Frustration among 13 commuting Pauli strings on six qubits

Each site has a spin ½ with Pauli matrices X, Y, Z, and a string is a product of these. Using the relations among its commuting terms, find the lowest eigenvalue E₀ of
  (a) H = −3X₁Z₂ + 3Z₃Z₄ − 5Z₃X₅ + 2Z₄X₅ − 5Y₁Y₂Y₆ − 4X₁Z₄X₆ + 3X₁X₅X₆ − 5Z₂Z₃X₆ + 4Z₂Z₄X₆ − 5Z₂X₅X₆ − 2Z₁Y₂Z₃Z₆ − 2Z₁Y₂Z₄Z₆ − 3Y₁X₂X₅Z₆
  (b) H = −Z₁X₂ − Z₃Z₄ − 2Z₃X₅ − 2Z₄X₅ − X₁Y₂X₆ + Y₁Z₂X₆ − 2Z₁X₅Z₆ − 2X₂Z₃Z₆ − X₂Z₄Z₆ + X₂X₅Z₆ − 2Z₁X₂Z₄X₅ − 2X₁Z₂X₅Y₆ + X₃X₄Y₅X₆
  (c) H = 2X₁Z₂ − X₃Z₄ − X₃X₅ + Z₄X₅ + 2Y₁X₂Y₆ − 2X₁X₃Z₆ − X₁Z₄Z₆ − 2X₁X₅Z₆ + Z₂X₃Z₆ + Z₂Z₄Z₆ − 2X₁Z₂X₃X₅ − Y₁Y₂X₅X₆ + 2Y₁X₂Z₄X₅Y₆
  (d) H = −Z₁X₂ − 2Z₃X₄ − Z₃Z₅ + 2X₄Z₅ + 2Y₁Z₂Y₆ + Z₁Z₃X₆ − Z₁Z₅X₆ − 2X₂Z₃X₆ − 2X₂X₄X₆ − 2Z₁X₂Z₃X₄ − 2Z₁X₂Z₃Z₅ − 2Y₃Z₄X₅Y₆ − X₂X₃Z₄X₅Z₆

(a) Give each string the sign that H favours: g₁ = X₁Z₂, g₂ = −Z₃Z₄, g₃ = Z₃X₅, g₄ = −Z₄X₅, g₅ = Y₁Y₂Y₆, g₆ = X₁Z₄X₆, g₇ = −X₁X₅X₆, g₈ = Z₂Z₃X₆, g₉ = −Z₂Z₄X₆, g₁₀ = Z₂X₅X₆, g₁₁ = Z₁Y₂Z₃Z₆, g₁₂ = Z₁Y₂Z₄Z₆, g₁₃ = Y₁X₂X₅Z₆. With the projectors uₖ = (1 − gₖ)/2,
  H = −46 + 6u₁ + 6u₂ + 10u₃ + 4u₄ + 10u₅ + 8u₆ + 6u₇ + 10u₈ + 8u₉ + 10u₁₀ + 4u₁₁ + 4u₁₂ + 6u₁₃.

Where a product is −1, at least one factor is −1. Among the frustrated products are
  g₁g₇g₁₀ = (−Z₂X₅X₆)(Z₂X₅X₆) = −1, so u₁ + u₇ + u₁₀ ≥ 1
  g₂g₁₁g₁₂ = (−Z₁Y₂Z₄Z₆)(Z₁Y₂Z₄Z₆) = −1, so u₂ + u₁₁ + u₁₂ ≥ 1
With weights 6 and 4 they add up to 6u₁ + 4u₂ + 6u₇ + 6u₁₀ + 4u₁₁ + 4u₁₂ ≥ 10. No coefficient exceeds H's, so E₀ ≥ −46 + 10 = −36.

The strings g₁, g₂, g₃, g₅ and g₆ are independent, so some state has g₁ = −1, g₂ = g₃ = g₅ = g₆ = 1. In it
  g₄ = g₂g₃ = 1
  g₇ = g₂g₃g₆ = 1
  g₈ = −g₁g₂g₆ = 1
  g₉ = −g₁g₆ = 1
  g₁₀ = −g₁g₂g₃g₆ = 1
  g₁₁ = g₂g₅g₆ = 1
  g₁₂ = −g₅g₆ = −1
  g₁₃ = −g₁g₂g₃g₅g₆ = 1
It pays for g₁ and g₁₂, and has energy −46 + 6 + 4 = −36. The bounds meet, so E₀ = −36.

(b) Let g₁ = Z₁X₂, g₂ = Z₃Z₄, g₃ = Z₃X₅, g₄ = Z₄X₅, g₅ = X₁Y₂X₆, g₆ = −Y₁Z₂X₆, g₇ = Z₁X₅Z₆, g₈ = X₂Z₃Z₆, g₉ = X₂Z₄Z₆, g₁₀ = −X₂X₅Z₆, g₁₁ = Z₁X₂Z₄X₅, g₁₂ = X₁Z₂X₅Y₆, g₁₃ = −X₃X₄Y₅X₆. Then
  H = −19 + 2u₁ + 2u₂ + 4u₃ + 4u₄ + 2u₅ + 2u₆ + 4u₇ + 4u₈ + 2u₉ + 2u₁₀ + 4u₁₁ + 4u₁₂ + 2u₁₃.

Among the frustrated products are
  g₁g₇g₁₀ = (X₂X₅Z₆)(−X₂X₅Z₆) = −1, so u₁ + u₇ + u₁₀ ≥ 1
  g₆g₇g₁₂ = (−X₁Z₂X₅Y₆)(X₁Z₂X₅Y₆) = −1, so u₆ + u₇ + u₁₂ ≥ 1
  g₄g₅g₉g₁₂ = (X₁Y₂Z₄X₅X₆)(X₂Z₄Z₆)(X₁Z₂X₅Y₆) = (−X₁Z₂X₅Y₆)(X₁Z₂X₅Y₆) = −1, so u₄ + u₅ + u₉ + u₁₂ ≥ 1
With weights 2, 2 and 2 they add up to 2u₁ + 2u₄ + 2u₅ + 2u₆ + 4u₇ + 2u₉ + 2u₁₀ + 4u₁₂ ≥ 6, so E₀ ≥ −19 + 6 = −13.

The strings g₁, g₂, g₃, g₅, g₇ and g₁₃ are independent, so some state has g₁ = g₂ = g₃ = g₅ = g₇ = g₁₃ = 1. In it
  g₄ = g₂g₃ = 1
  g₆ = g₁g₅ = 1
  g₈ = g₁g₃g₇ = 1
  g₉ = g₁g₂g₃g₇ = 1
  g₁₀ = −g₁g₇ = −1
  g₁₁ = g₁g₂g₃ = 1
  g₁₂ = −g₁g₅g₇ = −1
It pays for g₁₀ and g₁₂, and has energy −19 + 2 + 4 = −13. The bounds meet, so E₀ = −13.

(c) Let g₁ = −X₁Z₂, g₂ = X₃Z₄, g₃ = X₃X₅, g₄ = −Z₄X₅, g₅ = −Y₁X₂Y₆, g₆ = X₁X₃Z₆, g₇ = X₁Z₄Z₆, g₈ = X₁X₅Z₆, g₉ = −Z₂X₃Z₆, g₁₀ = −Z₂Z₄Z₆, g₁₁ = X₁Z₂X₃X₅, g₁₂ = Y₁Y₂X₅X₆, g₁₃ = −Y₁X₂Z₄X₅Y₆. Then
  H = −19 + 4u₁ + 2u₂ + 2u₃ + 2u₄ + 4u₅ + 4u₆ + 2u₇ + 4u₈ + 2u₉ + 2u₁₀ + 4u₁₁ + 2u₁₂ + 4u₁₃.

Among the frustrated products are
  g₁g₃g₁₁ = (−X₁Z₂X₃X₅)(X₁Z₂X₃X₅) = −1, so u₁ + u₃ + u₁₁ ≥ 1
  g₄g₅g₁₃ = (Y₁X₂Z₄X₅Y₆)(−Y₁X₂Z₄X₅Y₆) = −1, so u₄ + u₅ + u₁₃ ≥ 1
  g₈g₉g₁₁ = (−X₁Z₂X₃X₅)(X₁Z₂X₃X₅) = −1, so u₈ + u₉ + u₁₁ ≥ 1
With weights 2, 2 and 2 they add up to 2u₁ + 2u₃ + 2u₄ + 2u₅ + 2u₈ + 2u₉ + 4u₁₁ + 2u₁₃ ≥ 6, so E₀ ≥ −19 + 6 = −13.

The strings g₁, g₂, g₃, g₅ and g₆ are independent, so some state has g₁ = g₂ = g₃ = g₅ = g₆ = 1. In it
  g₄ = −g₂g₃ = −1
  g₇ = g₂g₆ = 1
  g₈ = g₃g₆ = 1
  g₉ = g₁g₆ = 1
  g₁₀ = g₁g₂g₆ = 1
  g₁₁ = −g₁g₃ = −1
  g₁₂ = g₁g₃g₅g₆ = 1
  g₁₃ = g₂g₃g₅ = 1
It pays for g₄ and g₁₁, and has energy −19 + 2 + 4 = −13. The bounds meet, so E₀ = −13.

(d) Let g₁ = Z₁X₂, g₂ = Z₃X₄, g₃ = Z₃Z₅, g₄ = −X₄Z₅, g₅ = −Y₁Z₂Y₆, g₆ = −Z₁Z₃X₆, g₇ = Z₁Z₅X₆, g₈ = X₂Z₃X₆, g₉ = X₂X₄X₆, g₁₀ = Z₁X₂Z₃X₄, g₁₁ = Z₁X₂Z₃Z₅, g₁₂ = Y₃Z₄X₅Y₆, g₁₃ = X₂X₃Z₄X₅Z₆. Then
  H = −21 + 2u₁ + 4u₂ + 2u₃ + 4u₄ + 4u₅ + 2u₆ + 2u₇ + 4u₈ + 4u₉ + 4u₁₀ + 4u₁₁ + 4u₁₂ + 2u₁₃.

Among the frustrated products are
  g₁g₆g₈ = (−X₂Z₃X₆)(X₂Z₃X₆) = −1, so u₁ + u₆ + u₈ ≥ 1
  g₄g₁₀g₁₁ = (−Z₁X₂Z₃Z₅)(Z₁X₂Z₃Z₅) = −1, so u₄ + u₁₀ + u₁₁ ≥ 1
With weights 2 and 4 they add up to 2u₁ + 4u₄ + 2u₆ + 2u₈ + 4u₁₀ + 4u₁₁ ≥ 6, so E₀ ≥ −21 + 6 = −15.

The strings g₁, g₂, g₃, g₅, g₆ and g₁₂ are independent, so some state has g₁ = g₂ = g₃ = g₅ = g₁₂ = 1, g₆ = −1. In it
  g₄ = −g₂g₃ = −1
  g₇ = −g₃g₆ = 1
  g₈ = −g₁g₆ = 1
  g₉ = −g₁g₂g₆ = 1
  g₁₀ = g₁g₂ = 1
  g₁₁ = g₁g₃ = 1
  g₁₃ = −g₁g₆g₁₂ = 1
It pays for g₄ and g₆, and has energy −21 + 4 + 2 = −15. The bounds meet, so E₀ = −15.